Building Bazley's bound for ¹Σ⁺, ³Σ⁺ and ³Π in BH₃⁶⁺ (line, R = 0.8 bohr)

Two electrons move in the continuum around fixed nuclei: B, H(1), H(2) and H(3) lie on a line in that order, with spacing R, where R = 0.8. In atomic units Ĥ = h₁ + h₂ + 1/r₁₂, with h = −∇²/2 − 5/r_B − 1/r_H(1) − 1/r_H(2) − 1/r_H(3). Energies omit the nuclear repulsion, 2·1/0.8 + 5/0.8 + 1/1.6 + 5/1.6 + 5/2.4 ≈ 14.583. The point group is C∞v, of whose rotations about the z axis only multiples of 45° are used to sort the states. In each of the sectors ¹Σ⁺ (totally symmetric), ³Σ⁺ and ³Π (transforming like x), the levels are E₀ ≤ E₁ ≤ …, with each multiplet counted once. Which configurations carry the lower bound on E₀?

Bounds are rounded outwards (lower ones down, upper ones up). Gaps and percentages come from the printed numbers.

The states of h below −1.64 are counted by the eigenvalues above 1 of its Birman–Schwinger kernel. Expanding that in 2024 Sturmians, with a bound on the rest, shows that eigenvalue number 28 is at most 0.98, so there are only 27: 9×σ + 5×π + 3×δ + φ. Gaussian orbitals |i⟩ approximate those, and 3×π + 7×σ + δ more, marked °, allow for correlation. Bounds on their residuals prove h ≥ Σ eᵢ|i⟩⟨i| − 1.64(1 − P), where P projects on all 42. These are the main ones used below, with their radius about the centre of charge, their mean inverse distance from each kind of centre (which shows where they sit) and their e:

orbital | √⟨r²⟩ | ⟨1/r_B⟩ | ⟨1/r_H(1)⟩ | ⟨1/r_H(2)⟩ | ⟨1/r_H(3)⟩ | e
1σ | 0.679 | 4.99 | 1.28 | 0.63 | 0.42 | −14.812
2σ | 0.813 | 1.27 | 1.99 | 1.24 | 0.66 | −6.503
1π | 1.09 | 1.32 | 1.03 | 0.64 | 0.44 | −5.105
3σ | 1.46 | 1.28 | 0.79 | 0.56 | 0.42 | −4.649
4σ | 1.5 | 0.86 | 0.94 | 1.39 | 1.18 | −4.374
2π | 1.6 | 0.72 | 0.79 | 0.79 | 0.61 | −3.263
3π | 2.3 | 0.65 | 0.58 | 0.43 | 0.34 | −2.595
6σ | 2.1 | 0.66 | 0.71 | 0.78 | 1.00 | −2.573
7σ | 2.7 | 0.63 | 0.46 | 0.35 | 0.29 | −2.365
5π | 3.0 | 0.43 | 0.45 | 0.45 | 0.37 | −1.867
6π° | 1.9 | 0.90 | 1.05 | 0.62 | 0.41 | −1.457
10σ° | 2.0 | 0.78 | 1.13 | 0.96 | 1.07 | −1.347
11σ° | 2.2 | 1.10 | 0.75 | 0.46 | 0.35 | −1.145
8π° | 0.92 | 3.09 | 1.21 | 0.65 | 0.43 | 3.158
15σ° | 0.82 | 3.19 | 1.91 | 0.84 | 0.51 | 4.899
16σ° | 0.85 | 7.56 | 1.21 | 0.62 | 0.41 | 8.717

Without repulsion a configuration has its bare energy, the sum of its e. A state with an electron outside P is only known to lie above −14.812 − 1.64 = −16.452, a ceiling on every bound from these orbitals. Bazley's projection restores part of the repulsion: by Cauchy–Schwarz, 1/r₁₂ is at least the operator that is (Q r₁₂ Q)⁻¹ on a set Q of configurations and 0 elsewhere, so that replacement lowers every level. A bound is set either by an eigenvalue of the matrix inside Q or by something left outside. Q starts from the lowest configuration. Each later step adds the lowest one outside if that holds the bound down, and otherwise the one that gains most at that step. The first few give a certificate: with their bare energies D on a diagonal and a rounded matrix M ≥ Q r₁₂ Q, completing squares in D + M⁻¹ − x leaves as many negative ones as there are eigenvalues below x. That is done with the exact M⁻¹ and shown rounded, without terms under 0.0005, and rounding M and x can leave it a little below the table's row for the same configurations. The conclusions use each table's last row, and not these short certificates.

¹Σ⁺ has 16·17/2 (σ⊗σ) + 8·9/2 (π⊗π) + 4·5/2 (δ⊗δ) + 1·2/2 (φ⊗φ) = 183 configurations. From above, 128 correlated Gaussians give −26.6585, which leaves 2.9655 to recover from bare (1σ)².

added to Q | its bare energy | bound set by | E₀ ≥ | recovered
(1σ)² | −14.812 − 14.812 = −29.624 | Q's matrix | −27.345 | 76.9%
1σ 16σ° | −14.812 + 8.717 = −6.095 | Q's matrix | −27.294 | 78.6%
1σ 3σ | −14.812 − 4.649 = −19.461 | Q's matrix | −27.250 | 80.1%
1σ 2σ | −14.812 − 6.503 = −21.315 | Q's matrix | −27.224 | 80.9%
1σ 4σ | −14.812 − 4.374 = −19.186 | Q's matrix | −27.188 | 82.1%
1σ 11σ° | −14.812 − 1.145 = −15.957 | Q's matrix | −27.159 | 83.1%
1σ 7σ | −14.812 − 2.365 = −17.177 | Q's matrix | −27.115 | 84.6%
all 183 |  | Q's matrix | −26.872 | 92.8%

For the first three, with x = −27.257:

rows of M | rows of M⁻¹, to four decimals | diagonal of D + M⁻¹ − x
0.440  −0.073  −0.090 | 2.3787  0.3737  0.2151 | 0.0117
−0.073  0.509  −0.077 | 0.3737  2.0438  0.1692 | 23.2058
−0.090  −0.077  1.129 | 0.2151  0.1692  0.9144 | 8.7104

The quadratic form is about 23.206(v₂ + 0.016v₁ + 0.007v₃)² + 8.709(v₃ + 0.024v₁)² + 0.0005v₁². Outside Q nothing is below 1σ 2σ at −21.315, so E₀ ≥ −27.257, against the table's −27.250.

³Σ⁺ has 16·15/2 (σ⊗σ) + 8·7/2 (π⊗π) + 4·3/2 (δ⊗δ) = 154 configurations. From above, 256 correlated Gaussians give −20.2934, which leaves 1.0216 to recover from bare 1σ 2σ.

added to Q | its bare energy | bound set by | E₀ ≥ | recovered
1σ 2σ | −14.812 − 6.503 = −21.315 | Q's matrix | −20.412 | 88.4%
1σ 4σ | −14.812 − 4.374 = −19.186 | Q's matrix | −20.383 | 91.2%
1σ 6σ | −14.812 − 2.573 = −17.385 | Q's matrix | −20.374 | 92.1%
1σ 10σ° | −14.812 − 1.347 = −16.159 | Q's matrix | −20.366 | 92.9%
1σ 3σ | −14.812 − 4.649 = −19.461 | Q's matrix | −20.358 | 93.7%
2σ 3σ | −6.503 − 4.649 = −11.152 | Q's matrix | −20.351 | 94.4%
1σ 15σ° | −14.812 + 4.899 = −9.913 | Q's matrix | −20.346 | 94.9%
all 154 |  | Q's matrix | −20.305 | 98.9%

For the first three, with x = −20.375:

rows of M | rows of M⁻¹, to four decimals | diagonal of D + M⁻¹ − x
1.108  −0.298  −0.115 | 0.9605  0.1836  0.0829 | 0.0205
−0.298  1.761  −0.447 | 0.1836  0.6321  0.1307 | 1.8211
−0.115  −0.447  2.323 | 0.0829  0.1307  0.4597 | 3.4497

The quadratic form is about 3.450(v₃ + 0.024v₁ + 0.038v₂)² + 1.816(v₂ + 0.099v₁)² + 0.0006v₁². Outside Q nothing is below 1σ 3σ at −19.461, so E₀ ≥ −20.375, against the table's −20.374.

³Π has 16·8 (σ⊗π) + 8·4 (π⊗δ) + 4·1 (δ⊗φ) = 164 configurations. From above, 256 correlated Gaussians give −18.7912, which leaves 1.1258 to recover from bare 1σ 1π.

added to Q | its bare energy | bound set by | E₀ ≥ | recovered
1σ 1π | −14.812 − 5.105 = −19.917 | Q's matrix | −18.930 | 87.7%
1σ 3π | −14.812 − 2.595 = −17.407 | Q's matrix | −18.909 | 89.5%
1σ 6π° | −14.812 − 1.457 = −16.269 | Q's matrix | −18.891 | 91.1%
1σ 2π | −14.812 − 3.263 = −18.075 | Q's matrix | −18.880 | 92.1%
1σ 8π° | −14.812 + 3.158 = −11.654 | Q's matrix | −18.869 | 93.1%
1π 3σ | −5.105 − 4.649 = −9.754 | Q's matrix | −18.864 | 93.5%
1σ 5π | −14.812 − 1.867 = −16.679 | Q's matrix | −18.859 | 94.0%
all 164 |  | Q's matrix | −18.806 | 98.7%

For the first three, with x = −18.893:

rows of M | rows of M⁻¹, to four decimals | diagonal of D + M⁻¹ − x
1.014  −0.241  −0.132 | 1.0429  0.1620  0.1397 | 0.0189
−0.241  2.036  −0.562 | 0.1620  0.5677  0.2080 | 2.0537
−0.132  −0.562  1.637 | 0.1397  0.2080  0.6935 | 3.3175

The quadratic form is about 3.318(v₃ + 0.042v₁ + 0.063v₂)² + 2.041(v₂ + 0.075v₁)² + 0.0015v₁². Outside Q nothing is below 1σ 2π at −18.075, so E₀ ≥ −18.893, against the table's −18.891.

Taking out of the full Q every configuration with an orbital of one symmetry lowers the bounds by:

orbitals | ¹Σ⁺ | ³Σ⁺ | ³Π
σ | 2.752 (to bare (1σ)²) | 1.010 (to bare 1σ 2σ) | 1.111 (to bare 1σ 1π)
π | 0.081 | 0.009 | 1.111 (to bare 1σ 1π)
δ | 0.002 | under 0.001 | 0.012
φ | under 0.001 | unused | under 0.001

The full bounds took 46 s. In the vector that attains each (uncertified), the slack comes from the projected repulsion and from replacing h by e. Those two parts reach from the unrounded bound up to that vector's own true energy, and so need not add up to the gap to the Gaussians' upper bound. That gap is also given relative to the ionization energy (the ion's ground energy, from a separate trial function, less this level's upper bound: −14.809 + 26.658 = 11.849 for ¹Σ⁺, −14.809 + 20.293 = 5.484 for ³Σ⁺, −14.809 + 18.791 = 3.982 for ³Π).

sector | leading weights | true − projected repulsion | ⟨h₁ + h₂⟩ − bare | gap
¹Σ⁺ | (1σ)² 0.992, 1σ 2σ 0.0021, 1σ 3σ 0.0016 | 2.8751 − 2.6572 = 0.2179 | 0.0116 | 0.2135 (1.8%)
³Σ⁺ | 1σ 2σ 0.977, 1σ 4σ 0.013, 1σ 3σ 0.0057 | 0.9628 − 0.9567 = 0.0061 | 0.0066 | 0.0116 (0.21%)
³Π | 1σ 1π 0.975, 1σ 2π 0.012, 1σ 3π 0.0083 | 1.0580 − 1.0479 = 0.0101 | 0.0070 | 0.0148 (0.37%)